Three proposed lower bounds for three attracting masses, 2, 3 and 5

In the 3D continuum (ħ = 1), three particles with masses 2, 3 and 5 have
H = p₁²/4 + p₂²/6 + p₃²/10 − 2/r₁₂ − 1/r₁₃ − 2/r₂₃.
E is the bottom of the spectrum at zero total momentum.
Test these claims.
(a) Replace each −g/r by its tangent in r², −3g/(2d) + gr²/(2d³), with g/d³ = 0.7mᵢmⱼ. All six modes then have frequency √7, so E ≥ 3√7 − 1.5·(16.8^(1/3) + 7^(1/3) + 42^(1/3)).
(b) With reduced masses 1.2, 10/7 and 15/8, no pair can lie below its own ground state, so E ≥ −2.4 − 5/7 − 15/4.
(c) Give the pairs 1/2, 7/10 and 4/5 of their own relative kinetic energy, which divides their ground states by those numbers: E ≥ −2.4/(1/2) − (5/7)/(7/10) − (15/4)/(4/5).

Final and intermediate bounds are rounded outwards (lower ones down, upper ones up) unless marked otherwise, with their coefficients rounded in the safe direction. Gaps come from the printed bounds.

1. A trial state. Any state's mean energy bounds E from above. Put r₁₂ = x + y, r₁₃ = x + z, r₂₃ = y + z, with volume r₁₂r₁₃r₂₃ dx dy dz. For the weight exp(−αx − βy − γz), let Π = αβγ. In units of 1/Π³, the overlap (the integral of 1) is 2(α + β + γ)(αβ + αγ + βγ) − 4Π, and the integral of 1/r₁₂ is 2α²β² + (α + β + γ)Π. By parts, ψ = e^(−F) has ⟨p²⟩ = ⟨∇²F⟩/2. Take ψ = exp(−r₁₂/2 − r₁₃/2 − r₂₃).
ψ² has (α, β, γ) = (2, 3, 3), Π = 18 and overlap 2·8·21 − 4·18 = 264. 1/r₁₂ gives 2·6² + 144 = 216, 1/r₁₃ gives 2·6² + 144 = 216 and 1/r₂₃ gives 2·9² + 144 = 306.
Then p₁² gives (1/2)·216 + (1/2)·216 = 216, p₂² gives (1/2)·216 + 306 = 414 and p₃² gives (1/2)·216 + 306 = 414. The kinetic energy is (1/4)·216 + (1/6)·414 + 0.1·414 = 164.4 and the net attraction is 2·216 + 216 + 2·306 = 1260.
Multiplying the exponents by λ gives ⟨H⟩ ≤ 0.6228λ² − 4.772λ. At λ ≈ 3.831, E ≤ −4.772²/(4·0.6228) ≤ −9.14.

2. A bound that holds. Each of these momenta is conjugate to its pair's separation, and is squared using p₁ + p₂ + p₃ = 0:
k₁₂ = 0.7p₁ − 0.3p₂, k₁₂² = 0.7p₁² + 0.3p₂² − 0.21p₃²
k₁₃ = 2p₁/3 − p₃/3, k₁₃² = 2p₁²/3 − 2p₂²/9 + p₃²/3
k₂₃ = p₂/2 − p₃/2, k₂₃² = −p₁²/4 + p₂²/2 + p₃²/2
The kinetic energy is at least 5k₁₂²/17 + 0.15k₁₃² + 19k₂₃²/85, term by term:
p₁²: 0.7·(5/17) + (2/3)·0.15 − (1/4)(19/85) = 1/4
p₂²: 0.3·(5/17) − (2/9)·0.15 + (1/2)(19/85) = 1/6
p₃²: −0.21·(5/17) + (1/3)·0.15 + (1/2)(19/85) = 0.1
As ak² − g/r ≥ −g²/(4a), E ≥ −(4/(5/17) + 1/0.15 + 4/(19/85))/4 = −2719/285 ≥ −9.55.

3. The claims.
(a) comes to −3.99 (rounded down), and is false: the trial state lies at least 5.15 below it. −1/r is concave in r², so its tangents lie above it, and the number is an upper bound.
(b) comes to −6.87 (rounded down), and is false: the trial state lies at least 2.27 below it. At zero total momentum the pairs' kinetic energies add up to the total only with the weights (mᵢ + mⱼ)/10, which are 1/2, 7/10 and 4/5.
(c) comes to −10.51 (rounded down), and is sound. At zero total momentum the pairs' kinetic energies add up to the total with the weights (mᵢ + mⱼ)/10, which are 1/2, 7/10 and 4/5.

Result: −9.55 ≤ E ≤ −9.14. Relative to the trial state's total binding, 9.14, the gaps are 4.5% (shared kinetic energy) and 15.0% (claim (c)).